Bose–Hubbard model on the triangular tube at fixed chemical potential: moment bootstrap

Each site of the infinite triangular tube (three legs, joined by a triangle of rungs at every step) holds any number of bosons, n = b†b. A site has 2 leg bonds and 2 rung bonds.
H = −Σ_leg (b_i†b_j + h.c.) − Σ_rung (b_i†b_j + h.c.) + 6 Σ n_i(n_i − 1) − 4 Σ n_i.
Bound e, the lowest energy per site over all particle numbers.

Bounds and proved ranges are rounded outwards (lower ends down, upper ends up). Gaps come from the rounded bounds.

For a first lower bound, dropping (b_i − b_j)†(b_i − b_j) ≥ 0 from every bond leaves 6n(n − 1) − 8n on each site. For n = 0, 1, 2, … this convex function starts 0, −8, −4, 12, so e ≥ −8.

Trial states give the upper bounds −4.805 from a mean-field product with ⟨n⟩ = 1.01 and |⟨b⟩| = 0.80; −4.887 from a product of clusters of 3 sites; −4.935, −4.979, −5.008 and −5.015 from matrix-product states of bond dimension 2, 4, 8 and 12.

The bootstrap works with the moments of a large periodic lattice's ground state, which stays a ground state when averaged over the space group, complex conjugation and the global phase. Let 1 be a neighbour of site 0 across a leg bond and 2 be a neighbour across a rung bond, and average over the choices. Then
e = −4⟨n⟩ + 6⟨b†²b²⟩ − 2⟨b₀†b₁⟩ − 2⟨b₀†b₂⟩.
Minimizing this under constraints that the ground state obeys gives a lower bound. For any operators O, the matrix ⟨O†O′⟩ is positive (positivity), and ⟨[H, O]⟩ = 0 (stationarity). As no O can lower the energy, the matrix G(O, O′) = ½⟨O†[H, O′] + O′†[H, O]⟩ is positive too (stability). For example,
G(b, b) = 4⟨n⟩ − 12⟨b†²b²⟩ + 2⟨b₀†b₁⟩ + 2⟨b₀†b₂⟩
G(b†, b†) = −4 + 20⟨n⟩ + 12⟨b†²b²⟩ − 2⟨b₀†b₁⟩ − 2⟨b₀†b₂⟩
G(n, n) = 2⟨b₀†b₁⟩ + 2⟨b₀†b₂⟩
G(b², b²) = −4⟨b†²b²⟩ − 24⟨b†³b³⟩ + 4⟨b₀†²b₀b₁⟩ + 4⟨b₀†²b₀b₂⟩
G(b†b², b†b²) = −8⟨b†²b²⟩ − 32⟨b†³b³⟩ − 12⟨b†⁴b⁴⟩ + 4⟨b₀†²b₀b₁⟩ + 4⟨b₀†²b₀b₂⟩ + 2⟨b₀†³b₀²b₁⟩ + 2⟨b₀†³b₀²b₂⟩
G(b†², b†²) = 8 + 160⟨n⟩ + 148⟨b†²b²⟩ + 24⟨b†³b³⟩ − 8⟨b₀†b₁⟩ − 8⟨b₀†b₂⟩ − 4⟨b₀†²b₀b₁⟩ − 4⟨b₀†²b₀b₂⟩
G(b, b†b²) = −8⟨b†²b²⟩ − 12⟨b†³b³⟩ + 2⟨b₀†²b₀b₁⟩ + 2⟨b₀†²b₀b₂⟩

The first rung is positivity for the operators 1, b₀², b₀³, and b, b† and n on site 0 and its 4 neighbours. Later rungs add stationarity and stability, which grow with the moments in use, and these groups of operators with their adjoints (not counting any that the first rung has):
hops (8 operators): b_i†b_j, n_j on bonds at site 0
far (48 operators): b within five steps
two-step (24 operators): b_i†b_k for two-step paths that contain site 0, other than the hops
cubics (42 operators): b_i, n_i b_i, n_i b_j, b_i†b_j² on the hops' bonds
pairs (17 operators): b_i², b_i b_j there
quartics (25 operators): b_i†²b_i², b_i†²b_i b_j, n_i n_j there
integers: ⟨O†(n₀ − m)(n₀ − m − 1)O′⟩ is positive, for m = 0…3 and O of degree 2 or less
Each dual certificate is checked in interval arithmetic. Its residual is controlled by a priori bounds ⟨b†ᵏbᵏ⟩ ≤ 1.7, 1.2, 0.59, 0.43, … for k = 1, 2, …, which follow from G(bᵏ, bᵏ) ≥ 0.

Each row keeps the earlier constraints. Where there was a choice, the first column shows the gap that each candidate would leave, and the best was taken. Gaps to −5.015 are relative to the size of the best trial state's hopping energy, which is 2.62.
gap if added | added | moments | largest matrix | e ≥ | gap | seconds (other candidates excluded)
– | first rung | 11 | 6 | −8.167 | 120% | 0.03
– | stationarity and stability | 17 | 6 | −8.167 | 120% | 0.03
hops 24%, far 120%, two-step 54%, cubics 25%, pairs 120%, quartics 95%, integers 114% | hops | 78 | 14 | −5.635 | 24% | 0.06
far 24%, two-step 19%, cubics 16%, pairs 19%, quartics 14%, integers 24% | quartics | 190 | 39 | −5.372 | 14% | 0.2
far 14%, two-step 9.7%, cubics 12%, pairs 13%, integers 12% | two-step | 360 | 63 | −5.268 | 9.7% | 0.5
far 9.6%, cubics 7.2%, pairs 8.7%, integers 8.6% | cubics | 537 | 63 | −5.204 | 7.2% | 0.9
far 5.0%, pairs 7.1%, integers 7.1% | far | 902 | 63 | −5.146 | 5.0% | 4
pairs 4.8%, integers 4.7% | integers | 920 | 63 | −5.138 | 4.7% | 4
– | pairs | 920 | 63 | −5.138 | 4.7% | 6
The last rung has 119 stationarity equations. Its gap is 15% without stability, 8.4% without cubics, 7.9% without hops, 7.7% without quartics, 7.1% without far, 6.7% without two-step, 4.8% without stationarity, 4.8% without integers and still 4.7% without pairs.

Some optimal moments of the first and last rungs follow. They are uncertified, and quantities at an optimum use their unrounded values. Extremizing a moment on the last rung, with the energy held below the best trial state's, proves a range for it. A dash marks a first-rung moment that isn't in e, or a range that wasn't calculated.
moment | first rung | last rung | proved range
⟨n⟩ | 1.17 | 1.03 | 0.94 to 1.12
⟨b†²b²⟩ | 0.19 | 0.27 | 0.16 to 0.40
⟨b₀†b₁⟩ | 1.17 | 0.66 | 0.47 to 0.78
⟨b₀†b₂⟩ | 1.167 | 0.679 | –
⟨n₀n₁⟩ | – | 1.012 | –
⟨b†³b³⟩ | – | 0.022 | –
At the last optimum, G(b, b†b²)² ≤ G(b, b) G(b†b², b†b²) reads 0.748² ≤ 3.49 × 0.749. The bounds leave open whether the density is exactly 1. In all, −5.138 ≤ e ≤ −5.015. Fitted to the last rung's moments, the operator A ≈ b₀ + 2.31n₀b₀ − 0.49 Σ_leg b_j − 0.47 Σ_rung b_j + 0.033n₀ Σ_leg b_j + 0.052n₀ Σ_rung b_j − 0.31 Σ_leg n_j b_j − 0.22 Σ_rung n_j b_j has ⟨A†A⟩ = 0.0041 before rounding, against 1.0 for its first term alone, so its square is a nearly tight constraint.

With stationarity, stability, hops, quartics and two-step added, at other chemical potentials:
coefficient of Σ n | e ≥ | trial state's e | ⟨n⟩
2 | −0.538 | −0.455 | 0.27 to 0.56
−1 | −2.53 | −2.28 | 0.59 to 0.95
−7 | −8.63 | −8.39 | 1.04 to 1.42
−10 | −12.85 | −12.53 | 1.30 to 1.70